Ground-state conditions on ⟨X⟩ for the transverse-field Ising ferromagnet on the pendant-spin CdSO₄ net, J = (−1, −1, −1), h = 1.5

Spins 1/2 with Pauli matrices X, Y, Z sit on the infinite CdSO₄ net with one extra site hanging from every site. Its 3D cell has four sites (A1, A2, B1, B2), and A1(1,0,0) is A1 shifted by (1,0,0) cells. Each cell's six bonds form three symmetry classes:
class 1, J₁ = −1: A1–A1(1,0,0), A2–A2(0,1,0) (making chains)
class 2, J₂ = −1: A1–A2, A1–A2(0,0,1) (making chains)
class 3, J₃ = −1: A1–B2, A2–B1 (to the pendant sites, making dimers)
H = Σ J ZᵢZⱼ − h Σ Xᵢ counts each bond once, with h = 1.5. Bound x(B), the mean of ⟨X⟩ over the B sites, from both sides, for every periodic state that has the least energy per site, e.

Bounds and ranges are rounded outwards (lower ends down, upper ends up). Widths and percentages come from the printed numbers.

Let z₁, z₂, z₃ be the means of ⟨ZZ⟩ over each class and x(A), x(B) those of ⟨X⟩ over each letter's sites. Then e = −0.5 z₁ − 0.5 z₂ − 0.5 z₃ − 0.75 x(A) − 0.75 x(B). A ground state is stationary, ⟨[H, O]⟩ = 0 for any local O. It is also stable, ⟨P†[H, P]⟩ ≥ 0, as no local operator P can lower its energy (Bratteli–Kishimoto–Robinson). Both conditions are linear in the state, so they survive averaging over symmetries.

Call B1 site 0 and its neighbour A2 site 1. Then
  [H, Z₀]/2i = 1.5 Y₀
  [H, Y₀]/2i = −1.5 Z₀ + X₀Z₁
For P = aZ₀ + ibY₀, stability reads a²(1.5 x(B)) + 2ab(1.5) + b²(1.5 x(B) + z₃) ≥ 0 for all real a and b. So x(B) > 0 and, since |⟨ZZ⟩| ≤ 1, the determinant gives 1.5 x(B)² + x(B) ≥ 1.5. That alone proves x(B) ≥ 0.720.
Stationarity of Y₀Z₁, with equivalent strings merged, is
  x(B) + 1.5 ⟨Y₀Y₁⟩ − 1.5 z₃ = 0.

Any state bounds e from above. These repeat a unit along the given cell vectors, perhaps with commuting or disjoint gates on top, so that interval arithmetic can evaluate them on the infinite lattice.
optimized unit | repeated by | e ≤
four unentangled spins | (1,0,0) (0,1,0) (0,0,1) | −2.0247
four spins with 6 commuting gates exp(−iθSᶻSᶻ), one a bond, in local axes | (1,0,0) (0,1,0) (0,0,1) | −2.0294
one 16-site cluster | (2,−1,0) (1,0,1) (0,2,0) | −2.0290
one 16-site cluster joined by two 4-site gates | (2,0,0) (0,2,0) (0,0,1) | −2.0294

The matrix ⟨P†Q⟩ over any list of operators is positive semidefinite in every state. A ground state averaged over symmetries keeps its energy, so entries can be equated under translations and 16 point operations, and many vanish or coincide by spin symmetries and time reversal. Optimizing over the remaining entries, or moments, is a semidefinite program, whose dual certificate is verified in interval arithmetic. Lists are centred on A1 and B1, with 1 included, and reach is the sum of an operator's sites' distances from the centre, in bonds. This positivity uses X, Y, Z to reach 1 (18+6); H's own bond strings to reach 1 (5+1); other Pauli strings on bonds to reach 1 (40+8); products of spins two steps apart to reach 2 (234+36). Stability uses X, Y, Z to reach 1 (18+6); bond strings to reach 1 (45+9). The equations come from those short products O of two listed operators whose commutator needs no new moment. Each row minimizes and maximizes x(B), and also e where no trial energy is assumed.
row | constraints | moments | equations | x(B) | width, of the possible 2 | e | seconds for x(B)
1 | positivity, and e at most the unentangled state's | 1348 | 0 | 0.778 to 0.909 | 6.6% | ≥ −2.0315 | 2
2 | positivity, and e at most the best trial state's | 1348 | 0 | 0.812 to 0.884 | 3.6% | ≥ −2.0315 | 2
3 | positivity and stationarity, with no trial state | 1348 | 79 | −0.936 to 0.936 | 94% | −2.0313 to 2.0313 | 2
4 | row 3, and stability for P on one site | 1348 | 79 | 0.841 to 0.936 | 4.8% | −2.0313 to −1.5259 | 3
5 | row 3, and stability for sums of one-site operators | 1348 | 79 | 0.847 to 0.935 | 4.4% | −2.0313 to −1.6682 | 4
6 | row 5, with bond strings in those sums | 1348 | 79 | 0.849 to 0.934 | 4.3% | −2.0312 to −1.7045 | 5
7 | row 6 without stationarity | 1348 | 0 | 0.849 to 0.935 | 4.3% | −2.0314 to −1.6871 | 4
8 | row 6, and e at most the best trial state's | 1348 | 79 | 0.849 to 0.853 | 0.20% | ≥ −2.0312 | 4
9 | row 8 with longer lists | 2530 | 249 | 0.849 to 0.852 | 0.15% | ≥ −2.0304 | 29

Row 9 takes X, Y, Z to reach 2 (66+18); H's own bond strings to reach 3 (21+5); three-spin products to reach 2 (270+0) for positivity and X, Y, Z to reach 2 (66+18) for stability. The trial energy alone (row 2) leaves a window of 0.072, stability and stationarity alone (row 6) leave 0.085, and together (row 8) they leave 0.004. With no wavefunction at all, the conditions prove e ≤ −1.7045, which is weaker than even the unentangled state.

The rows' certificates aren't printed. Row 9 gives the best lower bound on e, and a trial state the best upper one. So −2.0304 ≤ e ≤ −2.0294. Quantum Monte Carlo on 1024 sites at temperature 1/10 gives an uncertified −2.0297 ± 0.0004.
The result is 0.849 ≤ x(B) ≤ 0.852, from row 9. The unentangled state has 0.846, which is ruled out, and the best trial state has 0.849. Row 8 also bounds other symmetry-averaged means:
mean | proved range
z₁ | 0.868 to 0.880
z₂ | 0.868 to 0.880
z₃ | 0.504 to 0.510
ZZ on A1–A2(1,0,0) (2 steps apart) | 0.864 to 0.878
ZZ on A1–B1 (2 steps apart) | 0.483 to 0.493
ZZ on A1–A1(0,1,0) (3 steps apart) | 0.848 to 0.886

At other fields, row 6 needs no trial state to give:
h | x(B) | e | width of e's range, relative to its lower end
0.5 | 0.449 to 0.641 | −1.5720 to −0.8193 | 48%
1 | 0.717 to 0.859 | −1.7620 to −1.2533 | 29%
2 | 0.915 to 0.964 | −2.3588 to −2.1675 | 8.1%
2.5 | 0.952 to 0.978 | −2.7364 to −2.6400 | 3.5%
3.5 | 0.986 to 0.989 | −3.6217 to −3.6055 | 0.45%